Is there a complete gap above band 1 of a rectangular lattice with plane group p2mm?

An atom in the infinite continuum has H = −∇² + V with

V = −2 cos x + 2.5 cos x cos y.

The coordinates are the phases bᵢ·r of the cell's reciprocal basis, so ∇² = ∂x² + 1.5∂y², with energies in units of ħ²b₁²/2m. Reciprocal vectors G = (h, j) have integer entries, and |G|² = h² + 1.5j². Bound Δ = min E₂(k) − max E₁(k), over the whole Brillouin zone of the primitive cell.

Bounds are rounded outwards (lower ones down, upper ones up), and squared distances are rounded up. Percentages and bounds on Δ come from the printed numbers, unless marked “before rounding” or “by slope”.

Term by term, V ≥ v = −(2×1 + 2.5×1) = −4.5. Treated as separate oscillators (uncertified), the wells give Δ ≈ 2.7.

well at (in units of π) | per primitive cell | V | curvatures κ | quanta √(2κ) | lowest level
(0, 1) | 1 | −4.50 | 3.75, 4.50 | 2.74, 3.00 | −1.63
(1, 0) | 1 | −0.50 | 0.500, 3.75 | 1.00, 2.74 | 1.37

Symmetry and time reversal leave 1/4 of the zone, a quadrilateral with corners Γ = (0, 0), X = (1/2, 0), Y = (0, 1/2) and S = (1/2, 1/2), where |k|² ≤ 5/8. Plane waves up to a cutoff give upper bounds. On the rest H(k) ≥ d(G) = (|G| − |k|max)² − 4.5. If every d exceeds 0.3, subtracting Σ V|G⟩⟨G|V/(d − 0.3) over them (Schur) gives a lower matrix, whose levels below 0.3 are lower bounds at every k. Where a coarse search puts the edges, the two matrices give:

G² up to | waves | least d | E₁ at S | E₂ at Y
4 | 11 | (√5.5 − 0.791)² − 4.5 ≈ −2.1 | ≤ −1.61, no lower bound | ≤ 0.02, no lower bound
9 | 23 | (√10 − 0.791)² − 4.5 ≈ 1.1 | [−2.33, −1.87] | [−0.45, −0.16]
17.5 | 51 | (√22 − 0.791)² − 4.5 ≈ 10.7 | [−1.91878, −1.91836] | [−0.19766, −0.19736]
38.5 | 103 | (√40 − 0.791)² − 4.5 ≈ 26.1 | [−1.91863, −1.91862] | [−0.19755, −0.19754]

With 103 waves, the symmetry points and corners show that Δ ≤ −0.19 + 1.92 = 1.73:

k | levels for V = 0 | E₁ | E₂
Γ | 0, 1 (×2) | [−1.95, −1.94] | [0.21, 0.22]
X | 1/4 (×2) | [−1.95, −1.94] | [0.22, 0.23]
Y | 3/8 (×2) | [−1.92, −1.91] | [−0.20, −0.19]
S | 5/8 (×4) | [−1.92, −1.91] | [−0.18, −0.17]

In between, use that H(k) − |k|² is affine in k. Cut the domain into six cells and freeze the lowest state of each centre. Its energy is at least E₁ and convex in k, so the corners prove E₁ ≤ −1.84:

corners | top Ritz value there
Γ, (0, 1/4), (1/4, 1/4) | −1.90, −1.91, −1.89
Γ, X, (1/4, 1/4) | −1.87, −1.87, −1.89
(0, 1/4), Y, (1/4, 1/4) | −1.91, −1.86, −1.89
(1/4, 1/4), Y, S | −1.88, −1.84, −1.84
(1/4, 1/4), X, (1/2, 1/4) | −1.89, −1.90, −1.91
(1/4, 1/4), (1/2, 1/4), S | −1.89, −1.91, −1.86

For E₂, cut the domain afresh, and in each cell add to the lower matrix a large multiple of the projector on the centre's lowest state. That has rank one, so the least eigenvalue μ is still at most E₂. For any point c, μ − |k − c|² is concave in k, so its least value at the corners bounds the whole cell. With rounded entries this gives E₂ ≥ −0.27:

corners | μ there | c | squared distance to c | least difference
Γ, (0, 1/4), (1/4, 1/4) | 0.18, −0.06, −0.05 | (0.11, 0.25) | 0.11, 0.02, 0.02 | −0.08
Γ, X, (1/4, 1/4) | 0.20, 0.20, −0.07 | (1/4, 1/4) | 0.16, 0.16, 0 | −0.07
(0, 1/4), Y, (1/4, 1/4) | −0.06, −0.25, −0.05 | Y | 0.10, 0, 0.16 | −0.25
(1/4, 1/4), Y, S | −0.08, −0.21, −0.19 | (0.23, 0.5) | 0.10, 0.06, 0.08 | −0.27
(1/4, 1/4), X, (1/2, 1/4) | −0.05, 0.18, −0.04 | (0.36, 0.25) | 0.02, 0.12, 0.02 | −0.07
(1/4, 1/4), (1/2, 1/4), S | −0.05, −0.04, −0.22 | S | 0.16, 0.10, 0 | −0.22

Conversely, E₁ ≥ −1.9186229 at S and E₂ ≤ −0.1975464 at Y, so Δ ≤ 1.7210765. The slack is the distance to that, as a share of its size. Now bisect the worst cell repeatedly, each half keeping its parent's bound if that is better. Here the corner values and distances aren't rounded. For comparison, the last column uses only that √(E + 4.5) has slope at most 1 in k, with at least as many cells.

cells | max E₁ ≤ | min E₂ ≥ | Δ ≥ | slack | time | Δ ≥, by slope
2 + 2 | −1.72 | −0.34 | 1.38 | 20% | 20 ms | −1.46
6 + 6 | −1.84 | −0.26 | 1.58 | 8.2% | 89 ms | −0.24
24 + 24 | −1.905 | −0.199 | 1.706 | 0.88% | 0.4 s | 0.83
100 + 100 | −1.9172 | −0.1976 | 1.7196 | 0.086% | 1.6 s | 1.30
400 + 100 | −1.9186149 | −0.1975467 | 1.7210682 | 0.00048% | 3.3 s | 1.54

So 1.7210682 ≤ Δ ≤ 1.7210765, and the gap is complete. Before rounding, the cutoff's uncertainty in the two levels behind the upper bound makes up 4.3% of this interval. Discarding the cells whose bounds rule them out puts the minimum within 0.004 of Y, up to symmetry. The oscillator estimate is about 1.6 times the gap.

The same proof at other depths gives:

V scaled by | max E₁ | min E₂ | Δ
0.25 | [0.13, 0.14] | [0.34, 0.35] | [0.20, 0.22]
0.5 | [−0.48, −0.47] | [0.24, 0.25] | [0.71, 0.73]
0.75 | [−1.18, −1.16] | [0.07, 0.08] | [1.23, 1.26]
1 | [−1.9186229, −1.9186149] | [−0.1975467, −0.1975464] | [1.7210682, 1.7210765]